A particle in a convex hexagon

The vertices are A(0, 0), B(5, 0), C(7, 3), D(8, 7), E(2, 7) and F(0, 1). Bound the lowest eigenvalue λ of the continuum −∇² with hard walls.

Bounds are rounded outwards (lower ones down, upper ones up), and mean energies are rounded up. Gaps and errors come from the printed bounds.

Each side has a linear function d that vanishes on it, and a point's distance from it is d/|∇d|.

side | function | length | value at (4, 4) | length/distance
AB | d₁ = y | 5 | 4 | 5/4
BC | d₂ = 2y + 15 − 3x | √13 | 11 | 13/11
CD | d₃ = y + 25 − 4x | √17 | 13 | 17/13
DE | d₄ = 7 − y | 6 | 3 | 2
EF | d₅ = 3x + 1 − y | 2√10 | 9 | 20/9
FA | d₆ = x | 1 | 4 | 1/4

The area is S = 42, the perimeter P = 26.053, and the last column adds up to Q = 8.2117. As d₂ + d₄ + d₅ = 23, the inradius is R ≤ 23/(√13 + 1 + √10) ≤ 2.961. With j = 2.4048255… the first zero of J₀, the classical inequalities for convex regions give:

name | inequality | bound
Hersch | λ ≥ (π/2R)² | 0.2814
Makai | λ ≥ (πP/4S)² | 0.2373
Faber–Krahn | λ ≥ πj²/S | 0.4325
Pólya–Szegő | λ ≤ j²Q/2S | 0.5654
Pólya | λ ≤ (πP/2S)² | 0.9495

Next, |∇ψ|² = (1/10)(∂xψ + 3∂yψ)² + (1/10)(3∂xψ − ∂yψ)². The longest chords in these directions are (7/3)×(1, 3) (between B and (22/3, 7)) and (19/10)×(3, −1) (between C and (13/10, 49/10)). On a chord t×v, the squared derivative along v costs at least π²/t², so λ ≥ π²(9/490 + 10/361) ≥ 0.4546.

Barta's bound is the infimum of −∇²φ/φ for a positive φ. With φ = d₁^0.9 d₂^0.2 d₃^0.8 d₄^0.9 d₅^0.5 d₆^0.5 that ratio is

0.09/d₁² + 2.08/d₂² + 2.72/d₃² + 0.09/d₄² + 2.5/d₅² + 0.25/d₆² − 0.72/(d₁d₂) − 1.44/(d₁d₃) + 1.62/(d₁d₄) + 0.9/(d₁d₅) − 4.48/(d₂d₃) + 0.72/(d₂d₄) + 2.2/(d₂d₅) + 0.6/(d₂d₆) + 1.44/(d₃d₄) + 10.4/(d₃d₅) + 3.2/(d₃d₆) − 0.9/(d₄d₅) − 1.5/(d₅d₆).

Exact Bernstein coefficients on 13 triangles show it to be at least 0.34. At (3.9, 3.2), where d = (3.2, 9.7, 12.6, 3.8, 9.5, 3.9), it is 0.3416. This bound is below Faber–Krahn's.

Crouzeix–Raviart elements prove λ₂ ≥ 1.02, so Temple's bound is mean − variance/(1.02 − mean). The trial states are d₁d₂d₃d₄d₅d₆ times a polynomial. The mean energy and variance below belong to the polynomial that is best for Temple, and Rayleigh's upper bound has its own.

degree | terms | mean | variance | Temple | Rayleigh | gap/Rayleigh | time
0 | 1 | 0.5439 | 0.1643 | 0.1988 | 0.5439 | 63% | 9 ms
1 | 3 | 0.5327 | 0.12136 | 0.2836 | 0.5162 | 45% | 10 ms
2 | 6 | 0.5279 | 0.09816 | 0.3284 | 0.4987 | 34% | 10 ms
4 | 15 | 0.5289 | 0.0741 | 0.3780 | 0.4923 | 23% | 20 ms
6 | 28 | 0.5191 | 0.05793 | 0.4034 | 0.4905 | 18% | 30 ms
8 | 45 | 0.51981 | 0.0502 | 0.4194 | 0.48974 | 14% | 60 ms

Lehmann–Goerisch with 651 quintic finite-element functions gives 0.4891389 ≤ λ ≤ 0.4891395. Measured from the latter, Temple's error at degree 8 is about 120 times Rayleigh's. At F, with 161.6°, ψ grows as r^1.11, but these polynomials as r².